Free energy of the spin-½ Heisenberg antiferromagnet on the edge-decorated honeycomb lattice at T = 4

The infinite edge-decorated honeycomb lattice has sites A to E in each cell (x,y). The bonds are A–B, A–C, A–E(0,−1), B–D(−1,0), C–D, D–E and their translates, where a bare letter means cell 0. Each site has Pauli matrices σ = (X, Y, Z), and H is the sum of σᵢ·σⱼ over bonds. Bound f = −T ln tr e^(−H/T) per site.

Bounds are rounded outwards (lower ones down, upper ones up). Gaps and their scale Δ come from the printed numbers, and Δ is rounded up.

Cover the lattice with copies of a tile of N sites. The product of their Gibbs states gives Nf ≤ −T ln tr e^(−H_tile/T) + ⟨cut bonds⟩ (Gibbs–Bogoliubov). For a lower bound, put bonds related by H's symmetries in one class, and divide each coupling in the tile by the share of its class that the tiles keep. H is then the mean of that tiling's symmetric images, and as f is concave in H, Nf is at least the scaled tile's free energy.

The tile 1 = A, 2 = B, 3 = C, 4 = D, 5 = E has these levels.
total spin 1/2: the characteristic polynomial has the factor E³ + 8E² − 4E − 48, and the levels are −7.712, −2 − 2√2, −2.643, −2 + 2√2, 2.355
total spin 3/2: −1 − √5, 1 − √5, −1 + √5, 1 + √5
total spin 5/2: 4
With them unrounded, the trace is 2e^(1.93) + 2e^(1.21) + 4e^(0.81) + 2e^(0.66) + 4e^(0.31) + … ≈ 48.403, and the cut bonds average zero, so f ≤ −3.1036. Scaling 1–2, 1–3, 3–4, 4–5 by 3/2 makes the trace 2e^(2.89) + 2e^(1.81) + 4e^(1.21) + 2e^(0.99) + 4e^(0.46) + … ≈ 80.83, so f ≥ −3.5139.

These are the bounds from the most compact tiles found, with times that leave out that search.
N | bonds kept | f ≥ | f ≤ | time
5 | 4 of 6 | −3.5139 | −3.1036 | 0.02 s
10 | 9 of 12 | −3.4226 | −3.1408 | 0.2 s

Now order the sites by y, then x, then letter. Give each a shield, a few earlier sites, and let h be its bonds to earlier sites. By strong subadditivity, f is at least the mean over sites of ⟨h⟩ − T[S(site and shield) − S(shield)]. Each term alone is at least −T ln λmax(R), where R is e^(−h/T) traced over the site.
A has the earlier neighbour E(0,−1), and R = 2.227. Its shield then grows by D(−1,0), E(1,−1), E(−1,0), E(2,−1), E(−2,0).
B has the earlier neighbours A, D(−1,0), and R has eigenvalues 2.000, 2.621 (×3).
C has the earlier neighbour A, and R = 2.227. Its shield then grows by E(1,−1), E(−1,0), E(2,−1), E(−2,0), E(3,−1).
D has the earlier neighbour C, and R = 2.227. Its shield then grows by E(1,−1), E(−1,0), E(2,−1), E(−2,0), E(3,−1).
E has the earlier neighbour D, and R = 2.227. Its shield then grows by E(−1,0), E(2,−1), E(1,−1), E(−2,0), E(3,−1).
So −(4/5) ln(2.227 × 2.621 × 2.227 × 2.227 × 2.227) gives f ≥ −3.34. The Markov entropy decomposition instead minimizes that mean over density matrices that agree wherever their images under H's symmetries overlap, with shields grown to k sites. Its gap to the best tiling's f ≤ −3.1408 is given relative to Δ = 0.511, the most that the best lower bound lets f lie below −T ln 2.
k | unknown averages | f ≥ | gap/Δ | time
1 | 2 | −3.3285 | 37% | 0.3 s
2 | 6 | −3.2831 | 28% | 0.1 s
3 | 21 | −3.2831 | 28% | 0.2 s
4 | 72 | −3.2829 | 28% | 0.5 s
5 | 236 | −3.2829 | 28% | 2 s
6 | 971 | −3.2829 | 28% | 14 s

These are some uncertified averages in the density matrices that attain those bounds, with a dash where none of them holds the sites.
average | k = 1 | k = 2 | k = 6
⟨XX⟩ on A, B | −0.320 | −0.294 | −0.294
⟨ZZ⟩ on A, D(−1,0) | 0.333 | 0.064 | 0.061
⟨ZZ⟩ on E(0,−1), D(−1,0) | – | −0.017 | −0.016
⟨ZZ⟩ on C, E(1,−1) | – | 0.006 | 0.004
⟨ZZ⟩ on A, E(1,−1) | – | −0.011 | −0.001
⟨ZZ⟩ on E, E(−1,0) | – | 0.003 | 0.0005

For comparison, the high-temperature series −T ln 2 − (9/5)T⁻¹ − (6/5)T⁻² + (21/10)T⁻³ is no bound. It is set beside the bounds on f here.
T | k = 5 ≥ | tiles ≤ | series
16 | −11.208 | −11.177 | −11.207
8 | −5.788 | −5.725 | −5.785
4 | −3.283 | −3.140 | −3.265
2 | −2.417 | −2.079 | −2.324
1 | −2.302 | −1.756 | −1.593